Ising model on the three-layer bcc(100) film, with J₁, J₂, J₂″ and h

The infinite three-layer bcc(100) film consists of the integer points (x, y, z) with x ≡ y ≡ z mod 2 and z = 0, 2 (type A) or 1 (type B), with metric R² = x² + y² + z². Each site has a spin σ = ±1, and H = Σ J σᵢσⱼ − Σ h σᵢ, counting each pair once, with couplings labelled by symmetry class.

class | R² | example | pairs per site
1 | 3 | (0,0,0) to (1,1,1), A–B | 8/3
2 | 4 | (0,0,0) to (2,0,0), A–A, Δz = 0 | 4/3
2″ | 4 | (0,0,0) to (0,0,2), A–A, Δz = ±2 | 1/3

Bound the ground-state energy per site, E₀, for (J₁, J₂, J₂″, h) = (−3, 1, −2, 1), (3, −1, 2, 2) and (2, 2, 2, 7).

With spatial averages M = ⟨σ⟩ and C = ⟨σᵢσⱼ⟩, the energy per site is E = (8/3)J₁C₁ + (4/3)J₂C₂ + (1/3)J₂″C₂″ − (2/3)hM_A − (1/3)hM_B. An inequality that holds in every state of a small cluster can be averaged over all the cluster's symmetry images. That makes it a linear constraint on these moments in any configuration, periodic or not. Below, a, b, c, … are the values on a cluster's sites, in order, and brackets give the classes of their pairs. Each step adds a constraint that the last optimum violates, and minimizes E again. The steps were picked from a wider search, with the final certificate known.

For (−3, 1, −2, 1), E = −(2/3)M_A − (1/3)M_B − 8C₁ + (4/3)C₂ − (2/3)C₂″. Term by term, E ≥ −11 at the moments (M_A, M_B, C₁, C₂, C₂″) = (1, 1, 1, −1, 1).
On the pair a (0,0,0), b (2,0,0) [types AA; in class 2], L₁ = ⟨(1−a)(1−b)⟩ = 1 − 2M_A + C₂ ≥ 0. It was −2 at the last optimum; now linear programming gives E ≥ −31/3 at (0, 1, 1, −1, 1).
On (0,0,0), (1,1,1) [types AB; in class 1], L₂ = ⟨(1+a)(1−b)⟩ = 1 + M_A − M_B − C₁ ≥ 0. It was −1; now E ≥ −10 at (0, 0, 1, −1, 1).
On the triangle a (0,0,0), b (2,0,0), c (1,1,1) [types AAB; ac, bc in class 1; ab in 2], ⟨(a+b−c)²⟩ = 3 − 4C₁ + 2C₂ ≥ 1, as the sum is odd, so L₃ = 1 − 2C₁ + C₂ ≥ 0. It was −2; now E ≥ −25/3 at (1, 1, 1, 1, 1).
The certificate is E + 25/3 = (1/3)L₁ + L₃ + (1/3)(1 − M_B) + 6(1 − C₁) + (2/3)(1 − C₂″), in which no term is negative. From above, a search of periodic cells suggests σ = +1 everywhere. Per cell 0 of 8, 0 of 4 and 0 of 1 pairs are antiparallel, which matches the optimum, so E₀ = −25/3.
Relative to the ordering energy (a uniformly random configuration’s energy minus this one’s), 25/3, the gap went 32%, 24%, 20%, 0, and dropping one constraint reopens it to 20% (L₃). Dropping just L₁ costs nothing. For general couplings the multipliers are h/3 on L₁, (4J₂ − h)/3 on L₃, h/3 on (1 − M_B), (2h − 8J₁ − 8J₂)/3 on (1 − C₁) and −J₂″/3 on (1 − C₂″). Varying J₂″ alone, the proof holds for J₂″ ≤ 0.

For (3, −1, 2, 2), E = −(4/3)M_A − (2/3)M_B + 8C₁ − (4/3)C₂ + (2/3)C₂″. With L₁ to L₃, E ≥ −12 at (1, 1, −1, 1, −1).
On the sites of L₂, L₄ = ⟨(1−a)(1−b)⟩ = 1 − M_A − M_B + C₁ ≥ 0. It was −2; now E ≥ −32/3 at (1, −1, −1, 1, −1).
On (0,0,0), (0,0,2) [types AA; in class 2″], L₅ = ⟨(1−a)(1−b)⟩ = 1 − 2M_A + C₂″ ≥ 0. It was −2; now E ≥ −10 at (0, 0, −1, 1, −1).
On (0,0,0), (1,1,1), (0,0,2) [types ABA; ab, bc in 1; ac in 2″], (a+b+c)² ≥ 1 gives L₆ = 1 + 2C₁ + C₂″ ≥ 0. It was −2; now E ≥ −28/3 at (1, −1, −1, 1, 1).
The certificate is E + 28/3 = (2/3)L₄ + (1/3)L₅ + (1/3)L₆ + (20/3)(1 + C₁) + (4/3)(1 − C₂). Take σ = +1 on type A and σ = −1 on type B. Per cell 8 of 8, 0 of 4 and 0 of 1 pairs are antiparallel, which matches the optimum, so E₀ = −28/3.
Relative to the ordering energy, 28/3, the gap went 29%, 14%, 7.1%, 0, and dropping one constraint reopens it to 14% (L₄) or 7.1% (L₆). Dropping just L₅ costs nothing. As M_B = −1 − L₄ + (1/2)L₅ − (1/2)L₆ + 2(1 + C₁), and M_B ≥ −1 always, any configuration within ε of E₀ has −1 ≤ M_B ≤ −1 + (3/2)ε.

For (2, 2, 2, 7), E = −(14/3)M_A − (7/3)M_B + (16/3)C₁ + (8/3)C₂ + (2/3)C₂″. With L₁ to L₆, E ≥ −22/3 at (0, 0, −1, −1, 1).
On the sites of L₃, (a+b+c)² ≥ 1 gives L₇ = 1 + 2C₁ + C₂ ≥ 0. It was −2; now E ≥ −17/3 at (0, 1, 0, −1, −1).
The certificate is E + 17/3 = (3/2)L₁ + (5/3)L₄ + (2/3)L₆ + (7/6)L₇ + (2/3)(1 − M_B). Take σ = −1 only where x + y + z ≡ 0 mod 4 (6-site cell). Per cell 8 of 16, 8 of 8 and 2 of 2 pairs are antiparallel, which matches the optimum, so E₀ = −17/3.
Relative to the ordering energy, 17/3, the gap went 29%, 0, and dropping one constraint reopens it to 18% (L₁), 59% (L₄) or 29% (L₇). Dropping just L₆ costs nothing. The simpler choice of σ = +1 on type A and σ = −1 on type B has moments (1, −1, −1, 1, 1), so the certificate's nonzero term is 1 − M_B = 2, and it lies (2/3)·2 = 4/3 above the lower bound.

The searches whose results were kept took 0.5 s.